Second-order bounds on the dipole moment μ_z of PbSe

PbSe has a bond of 2.43 Å, with z pointing from Pb to Se. Ĥ is the Coulomb Hamiltonian of 10 electrons (46 more are frozen) in 8 orbitals: 10σ² 11σ² 12σ² 6π⁴ of Hartree–Fock (RHF) in def2-TZVP (whose core potential replaces a further 60 electrons, not counted in the labels), and the span of their 3 most occupied MP2 natural virtuals. Its rounded integrals define a finite-basis problem, not the continuum one. Energies are in Eh, with totals counted from E(RHF) = −2591.734 Eh. The Fock levels are 10σ −0.831, 11σ −0.586, 12σ −0.334, 6π −0.317, 7π 0.103 and 13σ 0.262. Percentages are uncertified weights of vectors in excitations i → a of the RHF determinant (only the largest are listed).

ψ is the lowest of 328 ¹A₁ states (in C₂v), and A is the dipole moment μ_z, Σqz over all charges q, about the centre of nuclear charge (in D). Operators are projected on these states. Enclose ⟨A⟩ in ψ with a width quadratic in the error of the trial states φ: the normalized Møller–Plesset wavefunctions through a given order. A sharp floor under the second level may be used. Bounds are rounded outwards. Widths are taken from the printed bounds; other table entries, intermediate steps and diagnostics use unrounded values.

As exceptions, shares of the width and ratios quoted in the text come from the printed numbers. The bound s on the sine of φ's angle to ψ is rounded up.

The one-electron matrix of A has the rounded eigenvalues −11.48, −8.51 (×2), −5.85, 0.19, 1 (×2), 7.19, and the frozen electrons add 35.14. Filling the unrounded ones from either end with 5 pairs gives A₋ = −33.2 ≤ A ≤ A₊ = 42.3. The second ¹A₁ level (93% 6π → 7π), rounded down, is β = 0.127. A verified Cholesky factorization of Ĥ − β plus a rank-one term proves that only ψ lies below it (this step needs the whole matrix, and is not timed below). Let E and a be the means in φ, r = (Ĥ − E)φ, σ = ‖r‖ and f = (A − a)φ. By Temple and Eckart, the sine of φ's angle to ψ is at most s = σ/√(σ² + (β − E)²).

For x ⊥ φ, subtracting [Ĥ, |x⟩⟨φ| − |φ⟩⟨x|] from A leaves ⟨A⟩ unchanged since ψ is an eigenstate (the hypervirial theorem). In φ, the mean becomes a′ = a − 2⟨r, x⟩ and the spread ρ = ‖f − Kx‖, where K is Ĥ − E projected off φ. Splitting ψ along and across φ then puts ⟨A⟩ between a′ ∓ 2sρ + s²(A∓ − a′ ∓ 2σ‖x‖), and solving Kx ≈ f removes the term linear in s.

Order 6 has E = −0.0639 and σ = 0.005493, so s = 0.005493/√(0.005493² + 0.1909²) ≈ 0.0288. It has a = −4.1899, ‖f‖ = 8.867 and ⟨r, f⟩ = 0.00305. On f, K has mean 0.47424 and root mean square 0.47912, so the best multiple is x = (0.47424/0.47912²) f = 2.07 f, with ρ = 8.867×√(1 − (0.47424/0.47912)²) ≈ 1.26. With x minimizing ρ among m vectors f, Kf, …:
m | ms | ρ | ‖x‖ | a′ | 2sρ | lower | upper
0 | – | 8.87 | 0 | −4.1899 | 0.510 | −4.8 | −3.6
1 | 0.3 | 1.26 | 18.3 | −4.2025 | 0.0726 | −4.30 | −4.09
2 | 2 | 0.819 | 18.7 | −4.2010 | 0.0471 | −4.28 | −4.11
4 | 3 | 0.396 | 19.0 | −4.2013 | 0.0228 | −4.25 | −4.13
8 | 5 | 0.0244 | 19.3 | −4.1999 | 0.00140 | −4.226 | −4.159
16 | 6 | 0.000145 | 19.3 | −4.2000 | 8.35×10⁻⁶ | −4.225 | −4.161

At m = 8 the bounds are −4.1999 − 0.00140 − 0.000828×(29.00 + 0.21) and −4.1999 + 0.00140 + 0.000828×(46.50 + 0.21). The two terms in ρ are then 4.2% of the width, against 85% at m = 0. The last x is 48% 6π → 7π, 35% 12σ → 13σ and 5.9% 12σ 6π² → 7π² 13σ, and its largest contributions to a′ − a are −0.028 (6π → 7π), −0.019 (12σ → 13σ) and 0.018 (12σ 6π² → 7π² 13σ).

Diagonalization gives −4.1997, from which these errors are counted. Each row uses the first m within 15% of its best width (before clipping to A's range), and the last column divides its width by 0.812, the distance from RHF's −5.012 to the uncertified true −4.200 (A₋ or A₊ marks a bound no better than that):
φ | dimension | σ | s | error of a | of the last a′ | width at m = 0 | m used | lower | upper | relative width
RHF | 1 | 0.245 | 0.888 | −0.81 | 0.17 | 76 | 1 | A₋ | A₊ | 93
order 1 | 44 | 0.110 | 0.516 | −0.40 | −0.035 | 40 | 2 | −15 | 11 | 32
order 2 | 251 | 0.0577 | 0.293 | 0.20 | −0.024 | 18 | 4 | −7.3 | 0.3 | 9.4
order 3 | 328 | 0.0327 | 0.170 | −0.12 | −0.0073 | 8.3 | 4 | −5.3 | −2.6 | 3.3
order 4 | 328 | 0.0187 | 0.0975 | 0.040 | −0.0027 | 4.3 | 8 | −4.49 | −3.74 | 0.92
order 6 | 328 | 0.00549 | 0.0288 | 0.0098 | −0.00023 | 1.2 | 8 | −4.226 | −4.159 | 0.083
order 8 | 328 | 0.00129 | 0.00678 | 0.00096 | −1.2×10⁻⁵ | 0.26 | 16 | −4.2011 | −4.1976 | 0.0043

From order 1 to order 8, s falls 76-fold, the plain width 150-fold and the corrected one 7400-fold. The RHF value, −5.011703, is first excluded by order 4, and order 8 proves that correlation in this space raises ⟨A⟩ by 0.8106 to 0.8142 D. ⟨A⟩ is negative, as order 3 is the first to prove, so that the Se end is the negative one. Of the uncertified shift, 0.812, changes of occupation (chiefly 11σ −0.011, 12σ −0.036, 6π −0.103, 7π +0.114 and 13σ +0.040) supply 0.493. The other 0.319 is off-diagonal, A_pq times the density matrix, with its largest terms from 6π–7π (4×4.10×0.0409 ≈ 0.67) and 12σ–13σ (2×5.70×(−0.0362) ≈ −0.41).

Changing Pb–Se from 2.43 Å, with new orbitals, order 8 gives:
Pb–Se | RHF | range | s | m | ρ | a′ | lower | upper
2.10 Å | −2.8 | [−32, 36.7] | 0.00086 | 16 | 2.3×10⁻⁵ | −2.339897 | −2.339919 | −2.339868
2.80 Å | −7.24 | [−35.6, 48.5] | 0.46 | 4 | 0.57 | −6 | −14 | 7
3.30 Å | −8.66 | [−42, 51] | 0.33 | 4 | 1.1 | −9 | −14 | −1
3.90 Å | −6.78 | [−54, 50] | 0.022 | 16 | 0.015 | −9.663 | −9.684 | −9.634